Bose–Hubbard model on the Lieb lattice at filling 1

Each site of the infinite Lieb lattice (A sites at the corners of squares and B sites on their edges) holds any number of bosons, n = b†b. An A site (1/3 of all) has 4 neighbours, and a B site has 2 neighbours.
H = −Σ_⟨ij⟩ K_ij + Σ u_i, with K_ij = b_i†b_j + h.c. and u = ¾n(n − 1), to which B sites add ½n.
Bound e, the lowest energy per site at mean density ⟨n⟩ = 1.

Bounds and percentage ranges are rounded outwards (lower ends down, upper ends up). Gaps and other percentages come from the printed numbers.

Anderson's bound writes H as a sum of overlapping cluster Hamiltonians h, each at least its lowest level. A chemical potential handles the density: replacing u by v = u + 1.16n shifts e by 1.16. Each h conserves N = Σ n, so small N can be diagonalized (levels at or near the minimum are rounded down, to certified floors). For the tail of large N, h is bounded by a sum of one-site floors, since ±K_ij ≤ n_i + n_j.
A bond, from A to B, has h = −K₁₂ + ¼v₁ + ½v₂. On |0, 2⟩, |1, 1⟩, |2, 0⟩ it is [2.41, −√2, 0; −√2, 1.12, −√2; 0, −√2, 0.955]. For N = 0…5 the lowest levels are 0, −0.476, −0.7164, −0.7167, −0.474, 0.013. For whole n the floor is 0.1875n² − 0.8975n ≥ 0.6n − 2.99 on A and 0.375n² − 0.545n ≥ 0.6n − 0.79 on B, so h ≥ 0.6N − 3.78, which is at least −0.18 from N = 6 on. So e ≥ −1.16 + 4/3 × (−0.7167) ≥ −2.116.

For the star of bonds around an A site, let h be u + 1.27n at the centre, plus the mean of 2u + 2.54n − 4K over its 4 neighbours. For N = 0…7 the lowest levels are 0, −0.932, −1.563, −1.958, −2.1481, −2.1473, −1.964, −1.603, and none is below −1.066 from there to N = 10. For whole n the floor is 0.75n² − 3.48n ≥ 0.9n − 6.39 on the centre and 0.375n² − 0.49n ≥ 0.9n − 1.28 on each of 4 tips, so h ≥ 0.9N − 11.51, which is at least −1.61 from N = 11 on. The stars add up to H with u replaced by u + 1.27n, so e ≥ −1.27 + 1/3 × (−2.1481) ≥ −1.987.

Trial states bound e from above. The best Gutzwiller product of one-site states that was found has probabilities P(0), P(1), … ≈ 0.168, 0.402, 0.305, 0.104, 0.019, 0.002, <0.001, … with |⟨b⟩| = 1.17 on A, and 0.396, 0.437, 0.144, 0.021, 0.002, <0.001, … with |⟨b⟩| = 0.88 on B. From its unrounded amplitudes, on-site energy 0.858 and hopping −2.734 give e ≤ −1.876. Products of clusters of 2 and 1 sites, holding 1/4 of the bonds, give −1.882. Those of 4 sites, holding 9/16 of the bonds, give −1.892.

In the table, a cluster's bonds first have equal weights within a class, each with its share of its ends. Then each u, n and bond gets its own weight. The chemical potential is optimized for every entry. Sectors up to the listed N (lower for a row's smaller clusters) are certified one by one, on symmetric states, which hold the lowest level by Perron–Frobenius. A double star is a bond and every bond that touches it. An asterisk means that the tail's floor is reached, so a higher N could do better. Gaps from the reweighted bounds to −1.892 are relative to T = 2.73, the size of the hopping energy in the cluster product.
clusters | sites | N ≤ | states in the largest sector | e ≥ (equal) | e ≥ (reweighted) | gap | seconds
bonds | 2 | 24 | 25 | −2.116 | −2.116 | 8.2% | 0.2
stars | 5, 3 | 15 | 295 | −2.001 | −1.987 | 3.5% | 0.8
double stars | 6 | 22 | 17786 | −1.977 | −1.970* | 2.9% | 12

For the double stars, leaving the weights of n, of u or of the bonds unoptimized gives −1.970, −1.975 or −1.974. With all weights free, also making equivalent sites agree on every P(n) up to n = 4 adds nothing visible. Thus −1.970 ≤ e ≤ −1.892, and the Gutzwiller bound is too high by 0.58% to 3.5% of T.

With the hopping scaled by s, using reweighted stars:
s | e ≥ | Gutzwiller e ≤ | its largest |⟨b⟩|
1/4 | 0.005 | 0.071 | 1.02
1/2 | −0.625 | −0.538 | 1.12
3/4 | −1.298 | −1.198 | 1.15
5/4 | −2.681 | −2.563 | 1.18
3/2 | −3.380 | −3.255 | 1.18
2 | −4.782 | −4.649 | 1.19
As e is concave in s, the true hopping energy at s = 1 is at least (−4.782 + 1.892)/1 = −2.89 and at most (−1.892 + 0.625)/0.5 = −2.534.